A one-dimensional cluster A₃B₂ with contact forces

The real line holds three bosons A of mass 2 and two bosons B of mass 3. H = Σpᵢ²/2mᵢ + Σgᵢⱼδ(xᵢ − xⱼ) over ten pairs (ħ = 1), where g(AA) = 1, g(AB) = −4 and g(BB) = 1. Is A₃B₂ stable, and where is the bottom E of its spectrum?

Decimal bounds, including those on the margin of stability, are rounded outwards (lower ones down, upper ones up). Percentages come from the printed bounds.

A pair of reduced mass μ has the cusp exp(−κ|x|), with κ = −μg: κ(AA) = −1 × 1 = −1, κ(AB) = 4 × 6/5 = 24/5 and κ(BB) = −1 × 3/2 = −3/2. So AB is bound at −½ × 24/5 × 4 = −48/5.

Hall–Post: the internal kinetic energy is the sum of the pairs' relative ones with weights (mᵢ + mⱼ)/12, and each weight divides that pair's energy. Dropping the AA and BB repulsion leaves E ≥ −6 × (48/5)/(5/12) = −3456/25 = −138.2400.

Barta: E is at least the least Hψ/ψ of any positive ψ. The product ψ of the ten cusps cancels every δ, and decays in each gap at the rate a = Σκ of the pairs spanning it. With vᵢ = −∂ᵢ ln ψ/mᵢ, the six orderings up to reflection have
ordering | a | v | Hψ/ψ = −Σ½mv² | probability, rounded to sum to 1
AAABB | 38/5, 86/5, 144/5, 129/10 | −19/5, −24/5, −29/5, 53/10, 43/10 | −361/25 − 576/25 − 841/25 − 8427/200 − 5547/200 = −14099/100 | 0.0586
AABAB | 38/5, 86/5, 109/10, 129/10 | −19/5, −24/5, 21/10, −1, 43/10 | −361/25 − 576/25 − 1323/200 − 1 − 5547/200 = −7283/100 | 0.1548
AABBA | 38/5, 86/5, 109/10, 38/5 | −19/5, −24/5, 21/10, 11/10, 19/5 | −361/25 − 576/25 − 1323/200 − 363/200 − 361/25 = −1207/20 | 0.2628
ABAAB | 38/5, 109/10, 109/10, 129/10 | −19/5, −11/10, 0, −1, 43/10 | −361/25 − 363/200 − 1 − 5547/200 = −4499/100 | 0.2444
ABABA | 38/5, 109/10, 109/10, 38/5 | −19/5, −11/10, 0, 11/10, 19/5 | −361/25 − 363/200 − 363/200 − 361/25 = −3251/100 | 0.2074
BAAAB | 129/10, 109/10, 109/10, 129/10 | −43/10, 1, 0, −1, 43/10 | −5547/200 − 1 − 1 − 5547/200 = −5747/100 | 0.0720
The least value, in AAABB, proves E ≥ −14099/100 = −140.9900. The probabilities go as 1/Πa, halved for ABABA and BAAAB with no separate mirror image, and averaging with their unrounded values gives E ≤ −57.2746.

The v need not be a gradient. Squaring ∂ᵢ + mᵢvᵢ proves E ≥ −max Σ½mv² whenever the separation speeds of two neighbours, before and after their exchange, add up to at least −2g: −2 for AA, 8 for AB and −2 for BB. The optimum rounds to this, with v reversed and negated in mirror images.
ordering | v | Σ½mv²
AAABB | −2.14, −3.14, −4.14, 3.64, 2.64 | 61.9076
AABAB | −3.49, −4.49, 0.47, 0.69, 4.39 | 62.0558
AABBA | −3.57, −4.57, 1.59, 0.59, 4.89 | 61.8562
ABAAB | −4.65, −2.12, 0.92, −0.08, 4.67 | 61.93025
ABABA | −5.09, −1.84, 0, 1.84, 5.09 | 61.973
BAAAB | −4.47, 1, 0, −1, 4.47 | 61.9427
In AABBA, for instance, AA has 2 × (−1) = −2, AB has 6.16 + 1.84 = 8 with ABABA, BB has 2 × (−1) = −2 and BA has 4.3 + 3.7 = 8 with AABAB. Hence E ≥ −62.0558.

For an upper bound, let the rate in a gap depend freely on the two groups that it separates: a = 8.4 for A–A₂B₂, 13 for B–A₃B, 16.9 for A₂–AB₂, 12.9 for AB–A₂B and 25 for B₂–A₃.
ordering | probability | v | Σ½mv² | contacts Σga
AAABB | 0.0888 | −4.2, −4.25, −4.05, 4, 13/3 | 104.3 | 8.4 + 16.9 − 100 + 13 = −61.7
AABAB | 0.1721 | −4.2, −4.25, 4/3, −0.05, 13/3 | 66.54 | 8.4 − 67.6 − 51.6 − 52 = −162.8
AABBA | 0.2663 | −4.2, −4.25, 4/3, 1.5, 4.2 | 59.38 | 8.4 − 67.6 + 12.9 − 33.6 = −79.9
ABAAB | 0.2255 | −4.2, −1.5, 0, −0.05, 13/3 | 49.18 | −33.6 − 51.6 + 12.9 − 52 = −124.3
ABABA | 0.1745 | −4.2, −1.5, 0, 1.5, 4.2 | 42.03 | −33.6 − 51.6 − 51.6 − 33.6 = −170.4
BAAAB | 0.0728 | −13/3, 0.05, 0, −0.05, 13/3 | 56.34 | −52 + 12.9 + 12.9 − 52 = −78.2
The unrounded entries give E ≤ −59.1737, and sums of 3, 8 and 24 such functions, with identical particles told apart and then symmetrized, give −59.5804, −60.0334 and −60.2232 (8.6 s).

Against E ≤ −60.2232, relative gaps are 130% for Hall–Post, 134% for Barta and 2.8% for the unrounded v, whose bound is −61.9385 (20 ms). Dropping the AA repulsion lowers that to −72.996. Dropping the BB repulsion lowers that to −66.574. Uncertified, the optimum's multipliers (and the trial state) give probability 0.259 (0.254) to AABBA, 0.196 (0.216) to ABAAB and 0.193 (0.193) to AABAB, the trial state's three likeliest orderings, while ⟨δ⟩ is 3.22 (3.48) for AA, 5.74 (5.65) for AB and 4.17 (4.48) for BB.

The same bound on the fragments gives thresholds of at least −40.8201 for A + A₂B₂, at least −27.5132 for AB + A₂B, at least −24.8500 for B + A₃B, at least −19.2517 for A₂ + AB₂ and 0 for B₂ + A₃. So A₃B₂ is stable, by at least 19.4031, or about 32% of |E|.